Replacing an exponential by a rational function for a Yukawa well in three dimensions

(a) A particle in three dimensions has H = −∇² + V with V = −4/r − 4e^(−r)/r (ħ²/2m = 1). E₀ is its lowest energy. Enclose E₀ using only rational arithmetic for the lower bound.
(b) As in (a), with V = −4/r − 12e^(−r)/r.
(c) As in (a), with V = −4/r − 20e^(−r)/r.

Bounds are rounded outwards (lower ones down, upper ones up). Gaps and percentages come from the rounded numbers as printed.

(a) The ground state has no node, so work among radial states. Here ∇²ψ = ψ″ + 2ψ′/r, with weight r².

For real W(r), integrating ‖ψ′ + Wψ‖² by parts gives H = A†A + U, with A = d/dr + W and U = V + div W − W², where div W = W′ + 2W/r (it is enough to treat ψ that vanish near r = 0). As A†A ≥ 0, E₀ ≥ inf U, and a number lies under U if the difference can be written with no negative term. Cutting the series of e^r makes the well deeper, so V may be replaced by a rational function under it.

With V ≥ −4/r − 4/(r + r²) and W = (108r + 121)/(30(r + 1)),
  div W − W² = −(11664r³ + 19656r² + 1291r − 7260)/(900r(r + 1)²)
  r(r + 1)²(U + 105/8) = 33r³/200 + 41r²/100 − 557r/1800 + 1/15 = (r − 1/3)²(33r/200 + 13/25) + 17r/900 + 2/225 ≥ 0
so E₀ ≥ −105/8 = −13.125.

With V ≥ −4/r − 4/(r + r² + r³/2) and W = (143r + 162)/(40(r + 1)),
  div W − W² = −(20449r³ + 34892r² + 2604r − 12960)/(1600r(r + 1)²)
  r(r + 1)²(r² + 2r + 2)(U + 64/5) = 31r⁵/1600 − 27r⁴/160 + 2237r³/800 + 203r²/100 − 291r/200 + 1/5 = (r − 1/4)²[(31/1600)r(r − 128/31)² + 1542r/775 + 16/5] + 3r⁴/3200 + 10113r³/25600 ≥ 0
so E₀ ≥ −64/5 = −12.8.

Upper bound. With the true V, ψ = e^(−ar) has ⟨H⟩ = a² − 4a − 4a(2a/(2a + 1))², least near a = 3.93. For a = 31/8, E₀ ≤ 961/64 − 31/2 − (31/2)(31/35)² < −12.6439.

So −12.8000 ≤ E₀ ≤ −12.6439, a gap of 1.0% of the kinetic energy (15.4). Numerically (uncertified) E₀ ≈ −12.64807. On the same scale the lower bounds −13.1250 and −12.8000 miss it by 3.1% and 0.99%, and the upper by 0.027%.

(b) With V ≥ −4/r − 12/(r + r²) and W = (292r + 321)/(40(r + 1)),
  div W − W² = −(85264r³ + 164104r² + 55161r − 25680)/(1600r(r + 1)²)
  r(r + 1)²(U + 54) = 71r³/100 + 287r²/200 − 761r/1600 + 1/20 = (r − 1/6)²(71r/100 + 1003/600) + 99r/1600 + 77/21600 ≥ 0
so E₀ ≥ −54.

With V ≥ −4/r − 12/(r + r² + r³/2) and W = (146r + 161)/(20(r + 1)),
  div W − W² = −(21316r³ + 41172r² + 13941r − 6440)/(400r(r + 1)²)
  r(r + 1)²(r² + 2r + 2)(U + 427/8) = 17r⁵/200 − r⁴/100 + 4133r³/400 + 1757r²/200 − 551r/200 + 1/5 = r(r − 1/6)²(17r²/200 + 11r/600 + 8269/800) + (132083/10800)(r − 1/8)² + 1327r/86400 + 6157/691200 ≥ 0
so E₀ ≥ −427/8 = −53.375.

Upper bound. With the true V, ψ = e^(−ar) has ⟨H⟩ = a² − 4a − 12a(2a/(2a + 1))², least near a = 7.94. For a = 8, E₀ ≤ 64 − 32 − 96(16/17)² = −15328/289 < −53.038.

So −53.375 ≤ E₀ ≤ −53.038, a gap of 0.53% of the kinetic energy (63.0). Numerically (uncertified) E₀ ≈ −53.0428. On the same scale the lower bounds −54.000 and −53.375 miss it by 1.5% and 0.53%, and the upper by 0.0076%.

(c) With V ≥ −4/r − 20/(r + r²) and W = (337r + 360)/(30(r + 1)),
  div W − W² = −(113569r³ + 222420r² + 88470r − 21600)/(900r(r + 1)²)
  (r + 1)²(U + 1263/10) = 101r²/900 + 22r/15 ≥ 0
so E₀ ≥ −1263/10 = −126.3.

With V ≥ −4/r − 20/(r + r² + r³/2) and W = (336r + 361)/(30(r + 1)),
  div W − W² = −(112896r³ + 222432r² + 89251r − 21660)/(900r(r + 1)²)
  r(r + 1)²(r² + 2r + 2)(U + 3139/25) = 3r⁵/25 + 16r⁴/75 + 16721r³/900 + 7559r²/450 − 1387r/450 + 2/15 = (r − 1/12)²(3r³/25 + 7r²/30 + 424r/25 + 96/5) + 1193r³/720 + 9133r²/21600 ≥ 0
so E₀ ≥ −3139/25 = −125.56.

Upper bound. With the true V, ψ = e^(−ar) has ⟨H⟩ = a² − 4a − 20a(2a/(2a + 1))², least near a = 12.0. For a = 12, E₀ ≤ 144 − 48 − 240(24/25)² = −15648/125 = −125.184.

So −125.560 ≤ E₀ ≤ −125.184, a gap of 0.26% of the kinetic energy (143). Numerically (uncertified) E₀ ≈ −125.1869. On the same scale the lower bounds −126.300 and −125.560 miss it by 0.78% and 0.26%, and the upper by 0.0020%.